A moment bootstrap for the Kondo–Hubbard model on the square lattice with flux π at n = 7/8

Spin-½ electrons move on an infinite two-dimensional lattice with sites A and B in each cell. Each site i also has a localized spin ½, labelled i′. Each cell's bonds, with the far end's cell offset in brackets, are of two types:
  α: A–B, B–A(1,0), with t = 1
  β: A–A(0,1), with t = 1; B–B(0,1), with t = −1
Each site has four bonds.

  H = −Σ_bonds t T_ij + Σ_sites [U d_i + J_K S_i·S_i′],

with T_ij = Σ_σ (c†_iσ c_jσ + h.c.), n_i = n_i↑ + n_i↓, d_i = n_i↑ n_i↓ and S_i the spin at i. Here U = 2 and J_K = −2. There are n = 7/8 electrons per site, or 7/4 per cell, and e is the ground-state energy per site. Which families of operators raise the lower bound on e most?

Bounds on e are rounded outwards (lower ones down, upper ones up). Gaps and percentages come from the rounded bounds.

For any operators O_a, the matrix ⟨O_a† O_b⟩ is positive semidefinite. The expectation values (moments) of a ground state averaged over the symmetries of H obey this. So the least energy of all symmetric moments that do, and that have the given density, is a lower bound, which a sum of squares certifies. Symmetries may change signs of c, so within a type a hopping on a bond of opposite t counts with a minus sign. Sites are named by position, so B10 is site B of cell (1,0). The equation of motion
  [c↑(A11), H] = −[c↑(B01) + c↑(A10) + c↑(B11) + c↑(A12)] + 2 n↓(A11) c↑(A11) − (S(A11′)·σ c(A11))↑
suggests which O to try, with σ the Pauli matrices.

Positive density matrices on single bonds, kept throughout, give e ≥ −3.2799. At that optimum the amplitudes g = ⟨c†_i↑ c_j↑⟩ around the unprimed orbital of a site have Σg² = 4 × 0.4263² ≈ 0.727, above Pauli's limit ⟨n↑⟩(1 − ⟨n↑⟩) = 0.438 × 0.562 ≈ 0.246. Operators are taken from windows: those of radius 0 to 2, counted in bonds, around the site A00 hold 1, 5 and 13 sites. Taking as O every c_i and c†_i in the largest window gives −2.2448. That optimum has Σg² = 4 × 0.2366² ≈ 0.224. The orbital is empty, spin up, spin down or doubly occupied with probabilities 0.153, 0.4095, 0.4095 and 0.028, for which Cauchy–Schwarz allows 0.4095(√0.153 + √0.028)² ≈ 0.128, so no state has these moments. Adding b_iσ = (2n_i,−σ − 1)c_iσ and S_i′ c_i gives −1.7613. With windows of radius 0, 1 and 2 this bound is −3.2799, −1.8258 and −1.7613.

Upper bounds come from trial states. Uncorrelated sites, filled at random so as to minimize just the on-site terms, have energy −0.4375. A Fermi sea among frozen local spins (hardly any net spin) gives e ≤ −1.5338. Separate strips holding 3/4 of the bonds, in matrix-product states of bond dimension 50, give e ≤ −1.3760. A gap is the distance from a lower bound to −1.5338, relative to the energy −0.4375 + 1.5338 = 1.0963 gained over the uncorrelated sites.

Each round now tries every remaining family and keeps the best. One-site operators fill the window of radius 2, and the others that of radius 1, which has 4 bonds. Here a pair i, j is a bond; l is two bonds from i; ñ_i = n_i − 1. Adjoints and all spin components are included, and an index may be primed. A ground state also has ⟨[H, O]⟩ = 0, which is tried for number-conserving O of low degree whose equation needs no new moments. Each entry is the rise of the rounded lower bound, in percent of the distance 0.2275 from −1.7613 to the upper bound, and 0 stands for anything under 0.05.
family | new moments at first | round 1 | round 2 | round 3 | round 4 | round 5 | round 6
{n_i, n_i², S_i S_i′, S_i, c†_i c_j} | 201 | 0 | 0 | 0 | 0 | 0 | 1.0
{c_i c_i, c_i c_j} | 28 | 0 | 0 | 0 | 0.4 | 0 | 0
ñ_i c_j | 72 | 0.6 | 0.4 | 0.1 | 0.5 | kept | kept
S_i c_j | 208 | 10.7 | kept | kept | kept | kept | kept
c†_i c_j c_j | 71 | 0 | 0.3 | 0.2 | kept | kept | kept
{c†_i b_j, b†_i b_j} | 37 | 0 | 0 | 0 | 0 | 0 | 0
S_i b_j | 208 | 0.2 | 2.8 | kept | kept | kept | kept
ñ_i b_j | 72 | 0 | 0 | 0 | 0 | 0.2 | 0.3
c†_i c_l | 24 | 0 | 0 | 0 | 0 | 0 | 0
ñ_i c_l | 109 | 0 | 0 | 0 | 0 | 0 | 0.1
⟨[H, O]⟩ = 0 | 0 | 0 | 0 | 0.1 | 0.3 | 0.3 | kept
Once S_i c_j is in, the gain from S_i b_j grows from 0.2% to 2.8%. Once ⟨[H, O]⟩ = 0 is in, the gain from {n_i, n_i², S_i S_i′, S_i, c†_i c_j} grows from 0% to 1.0%.

In the ladder each row adds to those above it. The last columns are some uncertified means at one optimum. Sums and limits use their unrounded values.
added | moments | largest matrix | seconds for this solve alone | lower bound | gap | S_i·S_i′ | d_i | T_ij on α | T_ij on β | Σg² | its Cauchy–Schwarz limit
bonds only | 69 | 10 | <0.1 | −3.2799 | 159% | 0.092 | 0.157 | 1.705 | 1.705 | 0.727 | 0.241
c_i | 78 | 13 | <0.1 | −2.2448 | 65% | 0.204 | 0.028 | 0.946 | 0.946 | 0.224 | 0.128
{b_i, S_i′ c_i} | 141 | 39 | <0.1 | −1.7613 | 21% | 0.132 | 0.111 | 0.860 | 0.860 | 0.185 | 0.219
S_i c_j | 349 | 55 | 0.3 | −1.7369 | 19% | 0.131 | 0.112 | 0.849 | 0.849 | 0.180 | 0.220
S_i b_j | 568 | 71 | 0.9 | −1.7306 | 18% | 0.129 | 0.116 | 0.853 | 0.853 | 0.182 | 0.222
c†_i c_j c_j | 657 | 79 | 1 | −1.7302 | 18% | 0.129 | 0.116 | 0.852 | 0.852 | 0.182 | 0.222
ñ_i c_j | 754 | 87 | 1 | −1.7291 | 18% | 0.130 | 0.117 | 0.851 | 0.851 | 0.181 | 0.223
⟨[H, O]⟩ = 0 | 754 | 87 | 0.9 | −1.7284 | 18% | 0.127 | 0.121 | 0.858 | 0.858 | 0.184 | 0.225
{n_i, n_i², S_i S_i′, S_i, c†_i c_j} | 922 | 87 | 2 | −1.7262 | 18% | 0.127 | 0.122 | 0.858 | 0.858 | 0.184 | 0.226
all the others at once | 1400 | 107 | 4 | −1.7258 | 18% | 0.127 | 0.123 | 0.858 | 0.858 | 0.184 | 0.226
A spin with four neighbours has Σ_j S_i·S_j ≥ −1.5. In the row 'c_i', the unprimed orbital of a site holds a spin with probability 0.819, which allows −1.229, yet the sum is −1.470. The later rows respect this to 0.01 on that orbital.

From the bound −1.7262 after round 6, leaving out {b_i, S_i′ c_i} costs 0.1532; c_i costs 0.1323; S_i c_j costs 0.0292; S_i b_j costs 0.0068; c†_i c_j c_j costs 0.0037; ñ_i c_j costs 0.0034; ⟨[H, O]⟩ = 0 costs 0.0029; {n_i, n_i², S_i S_i′, S_i, c†_i c_j} costs 0.0022.

The gap 0.1920 of the best bound splits among the terms of H by the difference of their uncertified means (each T as on the first bond of its type):
term | coefficient per site | mean in the bound | in the best trial state | part of the gap
S_i·S_i′ | −2 | 0.1272 | 0.0896 | 0.0752
d_i | 2 | 0.1226 | 0.1593 | 0.0734
T_ij on α bonds | −1 | 0.8583 | 0.8443 | 0.0140
T_ij on β bonds | −1 | 0.8583 | 0.8290 | 0.0293
These approximate parts add up to 0.1919.

Result: −1.7258 ≤ e ≤ −1.5338, a gap of 18%.